Euler–Rayleigh sums for a confined well in two dimensions

(a) A particle in two dimensions is kept in r < 1, with ∂ψ/∂n = −ψ at r = 1. It has H = p² − λv, with ħ = 1 and v = 1/r. Enclose the coupling λ₁ above which it has a negative level. Also bound the next such coupling λ₂ with the same symmetry.
(b) Enclose the coupling λ₁ above which it has a negative level with angular momentum ℓ = 3. The rest is as in (a).

Bounds are rounded outwards (lower ones down, upper ones up). Gaps and percentages come from the rounded numbers as printed.

(a) The lowest state f is radial. Here ∇²f = f″ + f′/r, with weight r. The wall sets f′(1) = −f(1). The regular solution of −∇²f = λvf is Σ(−λ)ᵏfₖ, with f₀ = 1, and each rⁿ in vfₖ puts rⁿ⁺²/((n + 2)²) into fₖ₊₁. With cₖ = fₖ(1) + fₖ′(1), Σ(−λ)ᵏcₖ is entire of order ½ and equals Π(1 − λ/λⱼ). Newton's identities give sₖ = Σλⱼ⁻ᵏ, and sₖ^(−1/k) < λ₁ < sₖ₋₁/sₖ.

Order 1:
  f₁ = r
  c₁ = 2
  s₁ = c₁ = 2
so λ₁ ≥ 0.5.

Order 2:
  f₂ = r²/4
  c₂ = 3/4
  s₂ = c₁s₁ − 2c₂ = 4 − 3/2 = 5/2
so λ₁ ≥ 0.6324 and λ₁ ≤ 0.8.

Order 3:
  f₃ = r³/36
  c₃ = 1/9
  s₃ = c₁s₂ − c₂s₁ + 3c₃ = 5 − 3/2 + 1/3 = 23/6
so λ₁ ≥ 0.63896 and λ₁ ≤ 0.65218.

Order 4:
  f₄ = r⁴/576
  c₄ = 5/576
  s₄ = c₁s₃ − c₂s₂ + c₃s₁ − 4c₄ = 23/3 − 15/8 + 2/9 − 5/144 = 287/48
so λ₁ ≥ 0.639498 and λ₁ ≤ 0.641115.

Order 5:
  f₅ = r⁵/14400
  c₅ = 1/2400
  s₅ = c₁s₄ − c₂s₃ + c₃s₂ − c₄s₁ + 5c₅ = 287/24 − 23/8 + 5/18 − 5/288 + 1/480 = 2243/240
so λ₁ ≥ 0.6395527 and λ₁ ≤ 0.6397682.

So 0.6395527 ≤ λ₁ ≤ 0.6397682, a gap of 0.034% of λ₁ itself. Numerically (uncertified) λ₁ ≈ 0.63955944. On the same scale the lower bounds 0.5000000, 0.6324000, 0.6389600, 0.6394980 and 0.6395527 miss it by 22%, 1.1%, 0.094%, 0.0096% and 0.0011%, and the upper bounds 0.8000000, 0.6521800, 0.6411150 and 0.6397682 by 25%, 2.0%, 0.24% and 0.033%.

Removing the first term from s₂, which works best, gives λ₂ ≥ (5/2 − 1/0.6397682²)^(−1/2) ≥ 4.1, against about 4.60 (uncertified).

(b) Writing ψ = r³e^(3iθ)f(r) makes f a radial function in 8 dimensions, with ∇²f = f″ + 7f′/r and weight r⁷. The wall sets f′(1) = −4f(1). The regular solution of −∇²f = λvf is Σ(−λ)ᵏfₖ, with f₀ = 1, and each rⁿ in vfₖ puts rⁿ⁺²/((n + 2)(n + 8)) into fₖ₊₁. With cₖ = fₖ(1) + fₖ′(1)/4, Σ(−λ)ᵏcₖ is entire of order ½ and equals Π(1 − λ/λⱼ).

Order 1:
  f₁ = r/7
  c₁ = 5/28
  s₁ = c₁ = 5/28
so λ₁ ≥ 5.6.

Order 2:
  f₂ = r²/112
  c₂ = 3/224
  s₂ = c₁s₁ − 2c₂ = 25/784 − 3/112 = 1/196
so λ₁ ≥ 14 and λ₁ ≤ 35.

Order 3:
  f₃ = r³/3024
  c₃ = 1/1728
  s₃ = c₁s₂ − c₂s₁ + 3c₃ = 5/5488 − 15/6272 + 1/576 = 101/395136
so λ₁ ≥ 15.75 and λ₁ ≤ 19.97.

Order 4:
  f₄ = r⁴/120960
  c₄ = 1/60480
  s₄ = c₁s₃ − c₂s₂ + c₃s₁ − 4c₄ = 505/11063808 − 3/43904 + 5/48384 − 1/15120 = 803/55319040
so λ₁ ≥ 16.2 and λ₁ ≤ 17.61.

So 16.20 ≤ λ₁ ≤ 17.61, a gap of 8.6% of λ₁ itself. Numerically (uncertified) λ₁ ≈ 16.407. On the same scale the lower bounds 5.60, 14.00, 15.75 and 16.20 miss it by 66%, 15%, 4.0% and 1.3%, and the upper bounds 35.00, 19.97 and 17.61 by 113%, 22% and 7.3%.

Removing the first term from s₃, which works best, gives λ₂ ≥ (101/395136 − 1/17.61³)^(−1/3) ≥ 23.9, against about 35.8 (uncertified).